Effective mass along ∇x from the ground state's density, in a tetragonal lattice with space group P4/mmm

In the infinite continuum, H = −∇² + (∇²√ρ)/√ρ has ground state √ρ, where

ρ = 1 + 0.25 C₁ − 0.2 C₂
C₁ = cos z
C₂ = cos x cos z + cos y cos z

The coordinates are the phases of the reciprocal basis vectors, in which ∇² = ∂x² + ∂y² + 1.5∂z². For small k along ∇x the lowest band is φ|k|². Bound φ = m/m*, which is also a mean-field condensate's superfluid fraction at this density.

Bounds are rounded outwards (lower ones down, upper ones up). Percentages come from the printed numbers.

For periodic u, the state √ρ exp(iκ(x + u)) has energy κ²J, where J = ⟨ρ|∇(x + u)|²⟩ is a mean over the cell. The best u is exact to order κ², so φ = min J. Term by term, 0.35 ≤ ρ ≤ 1.65, so φ ≥ 0.35. By Cauchy–Schwarz, any conserved current also gives a lower bound. A uniform one gives φ ≥ 1/⟨1/ρ⟩ ≥ 0.94, and straight streamlines (Leggett) the mean of each line's harmonic mean, φ ≥ 0.98. At fixed x, ρ averages to 1, so no u(x) improves on φ ≤ 1.

Any u has a residual r = ∇·ρ∇(x + u), and correcting it would lower J by exactly ⟨r (−∇·ρ∇)⁻¹ r⟩. Replacing ρ there by its extremes puts the minimum between J − R/0.35 and J − R/1.65, where R = ⟨r (−∇²)⁻¹ r⟩. These seven waves are needed, with −∇²f = tf:

wave | t | mean square
f₁ = sin x cos z | 2.5 | 1/4
f₂ = sin x | 1 | 1/2
f₃ = sin x cos y | 2 | 1/4
f₄ = sin 2x | 4 | 1/2
f₅ = sin x cos 2z | 7 | 1/4
f₆ = sin x cos y cos 2z | 8 | 1/8
f₇ = sin 2x cos 2z | 10 | 1/4

∇x·∇C₁ = 0 and ∇x·∇C₂ = −f₁. So u = 0 has r = 0.2 f₁ and R = 0.2²×(1/4)/2.5 ≈ 0.004000, giving 0.9885 ≤ φ ≤ 0.9976. Next vary u in f₁.

−∇·(C₁∇f₁) = (1/2) f₂ + 2 f₅
−∇·(C₂∇f₁) = (1/2) f₃ + (1/2) f₄ + 2 f₆ + (5/4) f₇

With coefficient c₁, J = 1 − 0.1 c₁ + 0.625 c₁². Near its minimum, u = 0.08 f₁ has J ≈ 0.996000 and
r = −0.01 f₂ + 0.008 f₃ + 0.008 f₄ − 0.04 f₅ + 0.032 f₆ + 0.02 f₇.
Then R ≈ 0.000149 (its largest parts being 38% from f₅, 34% from f₂ and 11% from f₆), so 0.99557 ≤ φ ≤ 0.99591. The best u has the symmetry of ∇x·∇ρ, and all such waves up to a cutoff give:

symmetrized waves in u | J ≤ | φ ≥ | φ ≤ | width/(1 − φ) | time
3 with t ≤ 2.5 | 0.99595 | 0.99567 | 0.99589 | 5.3% | 0.9 ms
7 with t ≤ 5 | 0.99594 | 0.99567 | 0.99588 | 5.0% | 0.8 ms
18 with t ≤ 10 | 0.995839 | 0.995825 | 0.995836 | 0.26% | 9 ms
43 with t ≤ 18.5 | 0.99583326 | 0.99583226 | 0.99583305 | 0.019% | 1 ms
96 with t ≤ 33.5 | 0.99583287 | 0.99583278 | 0.99583286 | 0.0019% | 12 ms

So 1.00418457 ≤ m*/m ≤ 1.00418466. Second order in ρ − 1 gives 1 − 0.004000, which is provably too high, by about 4.0% of 1 − φ. Along ∇z, φ lies in [0.95453, 0.95454], so that direction is heavier.

Changing the modulation gives:

ρ | second order | certified φ
1 + 0.125 C₁ − 0.1 C₂ | 0.99900 | [0.99899, 0.99900]
1 − 0.2 C₂ | 0.99600 | [0.99595, 0.99596]
1 + 0.25 C₁ | 1 | 1